Closed-form bounds for tetravinylethylene in the Hubbard model

The molecule is C₁₀H₁₂, with the SMILES C=CC(C=C)=C(C=C)C=C. Its 10 carbons, numbered in that order, have one π orbital each, and the nine bonds are 1–2–3–4–5, 6–7–8, 9–10, 3–6 and 6–9. The Hamiltonian is H = −t Σ hᵢⱼ + U Σ nᵢ↑nᵢ↓, where hᵢⱼ = Σσ (c†ᵢσ cⱼσ + h.c.) hops along a bond. Here t = 1 and U = 6, so energies are in units of t.

We bracket E₀, the lowest energy of this finite lattice model with 10 π electrons, from the bond graph and its spectrum. Working figures are rounded, while bounds come from interval arithmetic.

Bounds are rounded outwards (lower ones down, upper ones up), and working figures to the nearest. Gaps and percentages come from the printed bounds.

The graph is bipartite, with the five atoms 1, 3, 5, 7 and 9 on one sublattice and five on the other, so by Lieb's theorem the ground state has spin 0. Its adjacency matrix A has no zero eigenvalues, and the eigenvalues are ±x, where y = x² solves y⁵ − 9y⁴ + 26y³ − 30y² + 13y − 1 = 0. So x = 2.1701, 1.4812, 1 (twice) and 0.3111. Dropping the repulsion gives E₀ ≥ −2Σx ≥ −11.925.

At half filling the repulsion equals 3Σ(nᵢ − 1)². Give each atom all of its repulsion and half of each hop. Its d neighbours act as one orbital with hopping √d/2, so that star's lowest energy is 1.5 − √(2.25 + d). With four of degree 1, four of degree 2 and two of degree 3, E₀ ≥ −4×0.3028 − 4×0.5616 − 2×0.7913 = −5.0402.

Langer and Mattis's bound splits H − 15 by spin, into two copies of Tσ + 1.5Σsᵢ(nᵢσ − ½), where Tσ is one spin's hopping and sᵢ = 2nᵢ,−σ − 1 = ±1 is conserved. With s the diagonal matrix of those signs, each is at least −½tr√(A² + 2.25 − 1.5(As + sA)). Changing sign on one sublattice reverses only the last term, so by concavity it can be dropped:
E₀ ≥ 15 − tr√(A² + 2.25) ≈ 15 − 2(2.6381 + 2.1081 + 2×1.8028 + 1.5319) = −4.7674, and the certified bound is E₀ ≥ −4.768.

Counting closed walks avoids the eigenvalues. From tr A² = 18, Jensen's inequality gives E₀ ≥ 15 − 10√(9/5 + 2.25) ≥ −5.125. The graph has nine bonds, 10 two-bond paths, 12 three-bond paths and two three-armed stars, so tr A⁴ = 2×9 + 4×10 = 58 and tr A⁶ = 2×9 + 12×10 + 6×12 + 12×2 = 234. The Gauss rule with these moments of y = x² has nodes at the roots of 16y² − 81y + 53, 0.772 and 4.290, with weights 7.078 and 2.922. It can only overestimate √(y + 2.25), whose fourth derivative is negative, so E₀ ≥ −4.777, which recovers 97% of the 0.357 that Jensen lost.

For upper bounds, let the two spins fill the negative levels of −A with opposite staggered potentials ±Δ. At Δ = 2.7, with ω = √(x² + Δ²), each eigenvalue ±x contributes −x²/ω to the hopping energy and Δ/ω to the total staggered moment.

x | eigenvalues | ω | x²/ω | Δ/ω
2.1701 | 2 | 3.4640 | 1.3595 | 0.7794
1.4812 | 2 | 3.0796 | 0.7124 | 0.8767
1.0000 | 4 | 2.8792 | 0.3473 | 0.9378
0.3111 | 2 | 2.7179 | 0.0356 | 0.9934

The hopping energy is −5.6042, and the moment per atom is m = 0.90502. Each atom's double occupancy is (1 − mᵢ²)/4, and uneven moments only lower the total, so this spin-density wave's repulsion is at most 15(1 − m²) ≈ 2.7141, and E₀ ≤ −2.890. A self-consistent unrestricted determinant reaches −2.908, with |n↑ − n↓| = 0.94 (1, 5, 8, 10), 0.89 (2, 4, 7, 9) and 0.85 (3, 6) on the atoms in brackets.

A product of singlets puts the two-electron ground state on 1–2, 3–6, 4–5, 7–8 and 9–10 (3 − √13 = −0.6056 each). The other four bonds average to zero, so E₀ ≤ −3.027.

With the product of singlets, −4.768 ≤ E₀ ≤ −3.027, a gap of 58% of that state's binding energy from separate atoms. Redoing the closed-form constructions at other U, with Δ retuned (to 0, the free determinant, for U ≤ 1), gives:

U | E₀ ≥ | ≤ spin-density wave | ≤ product of singlets | gap to the best of these
0.5 | −10.772 | −10.674 | −8.827 | 0.92%
1 | −9.795 | −9.424 | −7.807 | 3.9%
2 | −8.231 | −7.003 | −6.180 | 18%
4 | −6.105 | −4.160 | −4.142 | 47%
8 | −3.873 | −2.202 | −2.360 | 64%
16 | −2.149 | −1.118 | −1.231 | 75%